Heisenberg star of four spins with a staggered mode

With Pauli matrices X, Y, Z, and no cut-off on the quanta, whose energy is the unit,
H = h + a†a + gV(a + a†), g = 0.5,
h = X₁ + X₂ + X₃ + X₄ + 0.5(X₁X₂ + Y₁Y₂ + Z₁Z₂ + X₁X₃ + Y₁Y₃ + Z₁Z₃ + X₁X₄ + Y₁Y₄ + Z₁Z₄),
V = Z₁ − Z₂ − Z₃ − Z₄.
Enclose the lowest energy E.

Bounds, which may include a small safety margin, are rounded outwards (lower ones down, upper ones up). Gaps come from the printed numbers.

h has the lowest level −4.500. With |A|² = A†A, dropping |a + gV|² leaves h − 0.25V² ≥ −7.053, where
V² = 4 − 2(Z₁Z₂ + Z₁Z₃ + Z₁Z₄ − Z₂Z₃ − Z₂Z₄ − Z₃Z₄).
The bound ignores the commutators
C = [h, V] = −2i(Y₁ − Y₂ − Y₃ − Y₄) + 2i(X₁Y₂ − Y₁X₂ + X₁Y₃ − Y₁X₃ + X₁Y₄ − Y₁X₄),
D = [V, C] = −4(X₁ + X₂ + X₃ + X₄) − 8(X₁X₂ + Y₁Y₂ + X₁X₃ + Y₁Y₃ + X₁X₄ + Y₁Y₄),
C†C = 40 + 24X₁ + 8(X₂ + X₃ + X₄) − 8(Y₁Y₂ + Z₁Z₂ + Y₁Y₃ + Z₁Z₃ + Y₁Y₄ + Z₁Z₄ − X₂X₃ − X₂X₄ − X₃X₄) + 16(Y₂Y₃ + Y₂Y₄ + Y₃Y₄) + 16(X₁Y₂Y₃ + X₁Y₂Y₄ + X₁Y₃Y₄) − 8(Y₁X₂Y₃ + Y₁Y₂X₃ + Y₁X₂Y₄ + Y₁Y₂X₄ + Y₁X₃Y₄ + Y₁Y₃X₄).

Eigenstates have ⟨[H, Va]⟩ = ⟨(C − V)a − gV²⟩ = 0. Adding cg times this and its adjoint turns the square into |a + g(1 − c)V − gcC|², and leaves h − g²[(1 + c²)V² − c(1 − c)D + c²C†C]. Its lowest level, a lower bound on E for any c, is at least −6.791 at c = 0.05, −6.634 at 0.1, −6.584 at 0.15, −7.005 at 0.2 and −7.590 at 0.25 (near the best of eleven values tried, 10 ms in all). For c = 0.15 the operator is
h − 0.255625V² + 0.031875D − 0.005625C†C = −1.2475 + 0.7375X₁ + 0.8275(X₂ + X₃ + X₄) + 0.245(X₁X₂ + X₁X₃ + X₁X₄) + 0.29(Y₁Y₂ + Y₁Y₃ + Y₁Y₄) + 1.05625(Z₁Z₂ + Z₁Z₃ + Z₁Z₄) − 0.045(X₂X₃ + X₂X₄ + X₃X₄) − 0.09(Y₂Y₃ + Y₂Y₄ + Y₃Y₄) − 0.51125(Z₂Z₃ + Z₂Z₄ + Z₃Z₄) − 0.09(X₁Y₂Y₃ + X₁Y₂Y₄ + X₁Y₃Y₄) + 0.045(Y₁X₂Y₃ + Y₁Y₂X₃ + Y₁X₂Y₄ + Y₁Y₂X₄ + Y₁X₃Y₄ + Y₁Y₃X₄).

The adiabatic bound works with the coordinate q = (a + a†)/2 instead. The zero-point energy of an oscillator of frequency κ gives a†a ≥ (1 − κ²)q² − (1 − κ)/2, and what is left can be minimized at each q. The lowest level of h + qV is concave in q, so it lies above its chords, and its slope is at most 4 in size. At q = 0, ±0.4, …, ±2.4 it is at least −4.501, −5.027, −6.144, −7.471, −8.891, −10.361, −11.863. With κ = 0.05 the worst piece is −3.011 − 3.675q + 0.9975q² − 0.475, at q ≈ 1.842, so E ≥ −6.871. A finer and wider grid gives −6.866 at κ = 0.05, and a coherent state at q = 1.8 gives E ≤ −6.380.

Ritz gives −5.085 with 1 quantum, −5.472 with 2, −6.024 with 4, −6.383 with 8 and −6.4131845 with 16. From below, E ≥ x if every 16×16 pivot Fₙ = h + n − x − (n + 1)g²VFₙ₊₁⁻¹V is positive, where a completed square shows Fₙ ≥ n/2 for large n. With that and Ritz at 32 quanta, E is in [−6.4131872, −6.4131871] (70 ms). Relative to the shift from h's level (≈ 1.91) the gaps are 33% (square), 8.9% (commutator) and 24% (adiabatic).

uncertified means | h | V² | D | C†C
lowest level at c = 0 | −3.99 | 12.26 | 25.41 | 27.96
at c = 0.15 | −3.39 | 14.05 | 17.34 | 27.80
Ritz state, with ⟨a†a⟩ ≈ 3.3 | −3.03 | 14.20 | 13.07 | 54.57

As g varies, with the lower bounds on the left:
g | square | commutator (c) | adiabatic (κ) | E | coherent state
0.125 | −4.628 | −4.573 (0.2) | −4.564 (0.88) | [−4.542, −4.541] | −4.499
0.25 | −5.035 | −4.819 (0.2) | −4.798 (0.5) | [−4.698, −4.697] | −4.499
0.375 | −5.803 | −5.378 (0.2) | −5.483 (0.15) | [−5.156, −5.155] | −5.021
0.5 | −7.053 | −6.584 (0.15) | −6.866 (0.05) | [−6.414, −6.413] | −6.380
0.75 | −11.344 | −11.086 (0.05) | −11.481 (0.05) | [−10.993, −10.992] | −10.980
1 | −17.998 | −17.848 (0.03) | −18.299 (0) | [−17.803, −17.802] | −17.797